Local energies of the spin-(1, ½) XXZ bond-alternating chain

Each cell n ∈ ℤ has spins aₙ and bₙ of lengths 1 and ½ (ħ = 1), and

H = Σₙ [aˣₙbˣₙ + aʸₙbʸₙ + 1.5 aᶻₙbᶻₙ + 2 (bˣₙaˣₙ₊₁ + bʸₙaʸₙ₊₁) + 3 bᶻₙaᶻₙ₊₁].

Bound the ground-state energy per cell, e, by Barta's inequality with Jastrow functions.

Bounds are rounded outwards (lower ones down, upper ones and ⟨H⟩ up), but a fraction's decimal after ≈ is rounded to the nearest. Gaps come from the printed bounds.

Turning every aₙ by π about z leaves no positive off-diagonal element. The ground state is then nonnegative, so for any ψ > 0, e is an average of the local energy Hψ/ψ per cell over configurations, and at least its minimum. For spins of length s and z component m, put ψ = φ Π √binomial(2s, s + m). A step from m to m ± 1 then contributes s ∓ m in place of a square root. A pattern lists the sites in the order a₁, b₁, a₂, … and repeats. In patterns, +, 0 and − are m = 1, 0 and −1.

For φ = 1 the local energy is 2.25 on +↑, −5.25 on +↓, −1.5 on 0↑, 0.375 on +↑0↑, −2.75 on +↑−↓ and −3.375 on +↓0↓, and a search of all patterns finds nothing lower than −5.25.

For φ = Πₙ u^((aᶻₙ)²), lowering aᶻₙ and raising bᶻₙ multiplies φ by u^(−2aᶻₙ + 1); lowering bᶻₙ and raising aᶻₙ₊₁, by u^(2aᶻₙ₊₁ + 1) (with the values before the move).

pattern | local energy | at u = 7/3
+↑ | 2.25 | 2.2500
+↓ | −2.25 − 3u⁻¹ | −3.5357
0↑ | −1.5u | −3.5000
+↑+↓ | −1.5u⁻¹ | −0.6429
+↓0↓ | −1.125 − 1.5u⁻¹ − 0.75u | −3.5179

Each piece of the local energy depends on at most two consecutive spins, so a configuration is a path through overlapping words, and the lowest is a cycle. The table shows a few, including the lowest from a search of them all, the pattern +↓, so e ≥ −99/28 ≈ −3.5357.

For φ = Πₙ u^(2 aᶻₙbᶻₙ) v^(2 bᶻₙaᶻₙ₊₁), lowering aᶻₙ and raising bᶻₙ multiplies φ by u^(2aᶻₙ − 1) v^(−2bᶻₙ₋₁ + 2aᶻₙ₊₁); lowering bᶻₙ and raising aᶻₙ₊₁, by u^(−2aᶻₙ + 2bᶻₙ₊₁) v^(−2aᶻₙ₊₁ − 1).

pattern | local energy | at u = 13/16, v = 3/5
+↑ | 2.25 | 2.2500
+↓ | −2.25 − uv³ − 2u³v | −3.0692
0↑ | −0.5u⁻¹v − uv⁻¹ | −1.7234
+↑+↓ | −1.5uv | −0.7313
+↑−↓ | −0.75 − 2u⁻³v | −2.9872
+↓−↑ | 0.75 − uv⁻³ | −3.0116
0↑0↓ | −1.5u⁻¹v⁻¹ | −3.0769

With words of four spins, the search finds no cycle below the pattern 0↑0↓, so e ≥ −40/13 ≈ −3.0769.

A matrix-product state of bond dimension 16 gives e ≤ −2.83337. Each row below optimizes one factor for every product of z components of its type and of even degree. Distances count places in the order above. The factors printed above were simplified, so a row of the same type can do better. A gap is the distance to −2.83337 as a fraction of |e| ≈ 2.83337.

products | factors | e ≥ | gap | some lowest patterns | ⟨H⟩ in ψ | time
one site | 1 | −3.527 | 24% | +↓, 0↓, −↑ | −1.080 | 0.01 s
pairs, distance ≤ 1 | 3 | −3.063 | 8.1% | +↓, −↑, +↑−↓ | −2.508 | 0.02 s
pairs, distance ≤ 2 | 5 | −2.910 | 2.7% | +↓, −↑, +↑0↓ | −2.393 | 0.01 s
pairs, distance ≤ 3 | 7 | −2.904 | 2.5% | +↓, −↑, +↓0↑0↓ | −2.575 | 0.04 s
pairs, distance ≤ 4 | 9 | −2.882 | 1.7% | +↓, −↑, +↓0↑−↑0↓ | −2.591 | 0.2 s
degree ≤ 4, distance ≤ 2 | 9 | −2.878 | 1.6% | +↓, 0↑, −↑ | −2.564 | 0.06 s
degree ≤ 4, distance ≤ 3 | 19 | −2.848 | 0.52% | +↓, −↑, +↑0↓+↓ | −2.662 | 0.3 s

So local energies and that state give −2.848 ≤ e ≤ −2.83337. The lower bound comes from the optimized factors of the row “degree ≤ 4, distance ≤ 3”, by a separate certificate that is not printed. For comparison, locally translation-invariant density matrices on seven spins give e ≥ −2.83362 (1 s), a gap of 0.00025, which is 59 times narrower than the 0.01463 of local energies. Altogether, with those density matrices, −2.83362 ≤ e ≤ −2.83337.